Bose–Bose mixture on the stacked honeycomb lattice at filling 1/4 + 1/4

Each site of the infinite stacked honeycomb lattice (honeycomb layers directly above one another) holds any number of bosons a and b, with n = n_a + n_b. A site has 3 in-plane bonds and 2 interlayer bonds.
H = −Σ_in-plane K_ij − Σ_interlayer K_ij + Σ u_i, with K_ij = a_i†a_j + b_i†b_j + h.c. and u = (5/2)n_a(n_a − 1) + (5/2)n_b(n_b − 1) − (5/2)n_a n_b.
Bound e, the lowest energy per site at mean density ⟨n_a⟩ = 1/4 and ⟨n_b⟩ = 1/4.

Bounds and percentage ranges are rounded outwards (lower ends down, upper ends up). Gaps and other percentages come from the printed numbers.

Anderson's bound writes H as a sum of overlapping cluster Hamiltonians h, each at least its lowest level. A chemical potential handles the density: replacing u by v = u + 5.66n shifts e by 2.83. Each h conserves N = Σ n, so small N can be diagonalized (levels at or near the minimum are rounded down, to certified floors). For the tail of large N, h is bounded by a sum of one-site floors, since ±K_ij ≤ n_i + n_j, and minimizing over the composition gives u ≥ (5/8)n² − (5/2)n.
An in-plane bond has h = −K₁₂ + 0.2(v₁ + v₂). On |a, b⟩, |ab, 0⟩ (symmetrized) it is [2.264, −2; −2, 1.764]. For N = 0…5 the lowest levels, with their (N_a, N_b), are 0, 0.132 (1, 0), −0.0016 (1, 1), 0.314 (2, 1), 0.376 (2, 2), 0.918 (3, 2). For whole n the floor is 0.125n² − 0.368n ≥ 0.3n − 0.879 on each end, so h ≥ 0.3N − 1.758, which is at least 0.042 from N = 6 on.
An interlayer bond has the same h as an in-plane bond.
So e ≥ −2.83 + 3/2 × (−0.0016) − 0.0016 ≥ −2.834.

Trial states bound e from above. The best Gutzwiller product of one-site states that was found has probabilities P(0), P(1), … ≈ 0.605, 0.303, 0.080, 0.011, 0.001, <0.001, … with |⟨a⟩| = 0.49 and |⟨b⟩| = 0.49. From its unrounded amplitudes, on-site energy −0.0629 and hopping −2.4088 give e ≤ −2.471. Products of clusters of 2 sites, holding 1/3 of the in-plane bonds, give −2.474.

In the table, a cluster's bonds first have equal weights within a class, each with its share of its ends. Then each u, n_a, n_b and bond gets its own weight. The chemical potential is optimized for every entry. Sectors up to the listed N are certified one by one, on symmetric states, which hold the lowest level by Perron–Frobenius. Gaps from the reweighted bounds to −2.474 are relative to T = 2.41, the size of the hopping energy in the cluster product.
clusters | sites | N ≤ | states in the largest sector | e ≥ (equal) | e ≥ (reweighted) | gap | seconds
bonds | 2, 2 | 18 | 50 | −2.832 | −2.832 | 15% | 1
pairs of adjacent bonds of one class | 3, 3 | 12 | 400 | −2.736 | −2.733 | 11% | 5
4-rings | 4 | 15 | 4950 | −2.684 | −2.684 | 8.7% | 6

At the optimum the 4-site cluster has N = 2, and P(n) ≈ 0.586, 0.329, 0.085, <0.001, …, against 0.605, 0.303, 0.080, 0.011, 0.001, <0.001, … in the cluster product. Thus −2.684 ≤ e ≤ −2.474, and the Gutzwiller bound is too high by 0.12% to 8.9% of T.

With the hopping scaled by s, using reweighted pairs of adjacent bonds of one class:
s | e ≥ | Gutzwiller e ≤
1/4 | −0.938 | −0.776
1/2 | −1.509 | −1.296
3/4 | −2.117 | −1.874
5/4 | −3.353 | −3.077
3/2 | −3.975 | −3.688
2 | −5.221 | −4.919
As e is concave in s, the true hopping energy at s = 1 is at least (−5.221 + 2.474)/1 = −2.747 and at most (−2.474 + 0.938)/0.75 = −2.048.